A ring of 22 squares around 1/4 of a flux quantum

· A B C · · ·
· D E · · · ·
· F G H · · ·
I J ○ K · · ·
L M N O P Q R
· S T U · V ·

A flux f = 1/4 threads the hole ○, and the lettered unit squares are field-free, with Neumann walls. Bound the lowest eigenvalue λ₁ of the continuum magnetic Laplacian.

Bounds, including those on the difference between two levels, are rounded outwards (lower ones down, upper ones up). Gaps and that difference come from the printed bounds.

For an upper bound, let ψ have constant modulus, and let its phase change only across the strips from the hole to the outside: K of length 1; IJ and NT of length 2; BEG of length 3. They add like resistors, to Σ1/length = 7/3, so λ₁ ≤ (π/2)²/(22×7/3) ≤ 0.0481.

From below, split ψ into its means on the squares and a remainder, which costs at least π². That gives 1/λ₁ ≤ 1/a + 1/π², where a is the lowest level of the squares' graph Laplacian, with the phase π/2 on MN and ST. Less 0.0156, that matrix has these Gaussian pivots:

square | neighbours | diagonal | pivot
A | B D | 1.9844 | 1.984
B | A C E | 2.9844 | 2.480
C | B | 0.9844 | 0.581
D | A E F | 2.9844 | 2.307
E | B D G | 2.9844 | 1.519
F | D G J | 2.9844 | 2.327
G | E F H | 2.9844 | 1.503
H | G K | 1.9844 | 1.319
I | J L | 1.9844 | 1.984
J | F I M | 2.9844 | 1.697
K | H O | 1.9844 | 1.173
L | I M | 1.9844 | 1.324
M | J L N S | 3.9844 | 2.072
N | M O T | 2.9844 | 2.502
O | K N P U | 3.9844 | 2.699
P | O Q | 1.9844 | 1.614
Q | P R V | 2.9844 | 2.365
R | Q | 0.9844 | 0.562
S | M T | 1.9844 | 1.382
T | N S U | 2.9844 | 1.403
U | O T | 1.9844 | 0.301
V | Q | 0.9844 | 0.00089

All 22 are positive, so a > 0.0156 and λ₁ ≥ 0.0155. On Crouzeix–Raviart triangles of diameter h:

h | edges | Liu's bound | linear Ritz | gap/Ritz | time
1 | 149 | 0.0174 | 0.0237 | 27% | 20 ms
1/2 | 562 | 0.0190 | 0.0216 | 12% | 30 ms
1/4 | 2180 | 0.01975 | 0.02076 | 4.9% | 60 ms
1/8 | 8584 | 0.02004 | 0.02045 | 2.0% | 0.3 s

Given Liu's bound on a higher level, Lehmann–Goerisch with quartic elements encloses two.

f | graph bound | given | λ₁ | λ₂ | strips' bound
1/12 | 0.00180 | λ₃ ≥ 0.243 | 0.002355 to 0.002356 | 0.1248 to 0.1249 | π²/1848 ≤ 0.00535
1/6 | 0.00714 | λ₃ ≥ 0.24 | 0.009264 to 0.009265 | 0.1204 to 0.1205 | π²/462 ≤ 0.0214
1/4 | 0.0155 | λ₃ ≥ 0.236 | 0.02024 to 0.02025 | 0.1127 to 0.1128 | 3π²/616 ≤ 0.0481
1/3 | 0.0265 | λ₃ ≥ 0.231 | 0.03442 to 0.03443 | 0.1017 to 0.1018 | 2π²/231 ≤ 0.0855
5/12 | 0.0385 | λ₃ ≥ 0.228 | 0.05030 to 0.05031 | 0.08806 to 0.08808 | 25π²/1848 ≤ 0.134
1/2 | 0.0463 | λ₃ ≥ 0.227 | 0.06158 to 0.06160 | 0.07755 to 0.07756 | 3π²/154 ≤ 0.193

At f = 1/2 they avoid crossing by 0.0159 to 0.0160, and the lower quartic state has these probabilities, in percent and uncertified:

   ·  0.6  0.5  0.5    ·    ·    ·
   ·  0.6  0.3    ·    ·    ·    ·
   ·  1.0  0.2  0.3    ·    ·    ·
 3.4  2.8    ○  2.3    ·    ·    ·
 4.2  4.5  5.1  5.6  9.0 12.9 14.7
   ·  5.4  5.8  6.4    · 13.9    ·